Three lower bounds compared for a quadratic-plus-quartic potential in two dimensions

(a) A particle in two dimensions has H = −∇² + V with V = r⁴/2 + 4r² (ħ²/2m = 1). E₀ is its lowest energy with angular momentum ℓ = 3. Bound E₀ by a solvable potential, by a factorization and by Temple's inequality.
(b) As in (a), with V = r⁴ + 4r².

Bounds are rounded outwards (lower ones down, upper ones up), and energy variances are rounded up. Gaps, percentages and ratios of misses come from the rounded numbers as printed.

(a) Writing ψ = r³e^(3iθ)f(r) makes f a radial function in 8 dimensions, with ∇²f = f″ + 7f′/r and weight r⁷.

The harmonic potential V₀ = 49r²/9 has levels eₙ = (7/3)(4n + 8). Since
  V − V₀ + 169/162 = r⁴/2 − 13r²/9 + 169/162 = (1/2)(r² − 13/9)² ≥ 0
min–max gives E₀ ≥ 56/3 − 169/162 = 2855/162.

For real W(r), integrating ‖f′ + Wf‖² by parts gives H = A†A + U, with A = d/dr + W and U = V + div W − W², where div W = W′ + 7W/r (it is enough to treat f that vanish near r = 0). As A†A ≥ 0, E₀ ≥ inf U, and a number lies under U if the difference can be written with no negative term. With W = br² + ar, U = (1/2 − b²)r⁴ − 2abr³ + (4 − a²)r² + 9br + 8a, and inf U is largest near a = 2.23 and b = 0.141. For W = r²/8 + 9r/4,
  div W = 9r/8 + 18 and W² = r⁴/64 + 9r³/16 + 81r²/16
  U = 31r⁴/64 − 9r³/16 − 17r²/16 + 9r/8 + 18
  U − 89/5 = 31r⁴/64 − 9r³/16 − 17r²/16 + 9r/8 + 1/5 = r(r − 11/8)²(31r/64 + 197/256) + (565/4096)(r − 6/5)² + 19r/16384 + 7/5120 ≥ 0
so E₀ ≥ 89/5 = 17.8.

Let E₁ be the next level in this sector. The harmonic potential V₀ = 25r²/4 has levels eₙ = (5/2)(4n + 8). Since
  V − V₀ + 21/8 = r⁴/2 − 9r²/4 + 21/8 = (1/2)(r² − 9/4)² + 3/32 ≥ 0
min–max gives E₁ ≥ 30 − 21/8 = 219/8. If E₁ ≥ ρ, then (H − E₀)(H − ρ) ≥ 0, so a state of mean energy η < ρ and variance σ² gives Temple's bounds η − σ²/(ρ − η) ≤ E₀ ≤ η.

For f = φ = e^(−5r²/4), (H − 20)f = (r⁴/2 − 9r²/4)φ. Averaging over the normalized φ², ⟨rⁿ⁺²⟩/⟨rⁿ⟩ = (n + 8)/5, so ⟨r²⟩ = 8/5, ⟨r⁴⟩ = 16/5, ⟨r⁶⟩ = 192/25 and ⟨r⁸⟩ = 2688/125. Then
  (f, (H − 20)f) = ⟨r⁴/2 − 9r²/4⟩ = 8/5 − 18/5 = −2
  ‖(H − 20)f‖² = ⟨r⁸/4 − 9r⁶/4 + 81r⁴/16⟩ = 672/125 − 432/25 + 81/5 = 537/125
so η = 20 − 2 = 18 and σ² = 537/125 − 2² = 37/125. Thus E₀ ≥ 18 − (37/125)/(219/8 − 18) = 168454/9375 > 17.968.

So 17.968 ≤ E₀ ≤ 18.000, a gap of 0.18% of the height above the bottom of the well. Numerically (uncertified) E₀ ≈ 17.9840. On the same scale the lower bounds 17.623, 17.800 and 17.968 miss it by 2.0%, 1.0% and 0.089%, and the upper by 0.089%. Here Temple's inequality comes 0.184/0.016 ≈ 12 times closer than the factorization.

(b) The harmonic potential V₀ = 64r²/9 has levels eₙ = (8/3)(4n + 8). Since
  V − V₀ + 196/81 = r⁴ − 28r²/9 + 196/81 = (r² − 14/9)² ≥ 0
min–max gives E₀ ≥ 64/3 − 196/81 = 1532/81.

With W = br² + ar, U = (1 − b²)r⁴ − 2abr³ + (4 − a²)r² + 9br + 8a, and inf U is largest near a = 2.40 and b = 0.238. For W = r²/5 + 12r/5,
  div W = 9r/5 + 96/5 and W² = r⁴/25 + 24r³/25 + 144r²/25
  U = 24r⁴/25 − 24r³/25 − 44r²/25 + 9r/5 + 96/5
  U − 957/50 = r(r − 6/5)²(24r/25 + 168/125) + (52/625)(r − 5/6)² + 31r/9375 + 1/450 ≥ 0
so E₀ ≥ 957/50 = 19.14.

The harmonic potential V₀ = 9r² has levels eₙ = 3(4n + 8). Since
  V − V₀ + 25/4 = r⁴ − 5r² + 25/4 = (r² − 5/2)² ≥ 0
min–max gives E₁ ≥ 36 − 25/4 = 119/4.

For f = φ = e^(−7r²/5), (H − 112/5)f = (r⁴ − 96r²/25)φ. Averaging over the normalized φ², ⟨rⁿ⁺²⟩/⟨rⁿ⟩ = 5(n + 8)/28, so ⟨r²⟩ = 10/7, ⟨r⁴⟩ = 125/49, ⟨r⁶⟩ = 1875/343 and ⟨r⁸⟩ = 9375/686. Then
  (f, (H − 112/5)f) = ⟨r⁴ − 96r²/25⟩ = 125/49 − 192/35 = −719/245
  ‖(H − 112/5)f‖² = ⟨r⁸ − 192r⁶/25 + 9216r⁴/625⟩ = 9375/686 − 14400/343 + 9216/245 = 93/10
so η = 112/5 − 719/245 = 4769/245 and σ² = 93/10 − (719/245)² < 0.688. Thus E₀ ≥ 4769/245 − 0.688/(119/4 − 4769/245) > 19.398.

So 19.398 ≤ E₀ ≤ 19.466, a gap of 0.35% of the height above the bottom of the well. Numerically (uncertified) E₀ ≈ 19.4357. On the same scale the lower bounds 18.913, 19.140 and 19.398 miss it by 2.7%, 1.5% and 0.19%, and the upper by 0.16%. Here Temple's inequality comes 0.2957/0.0377 ≈ 7.8 times closer than the factorization.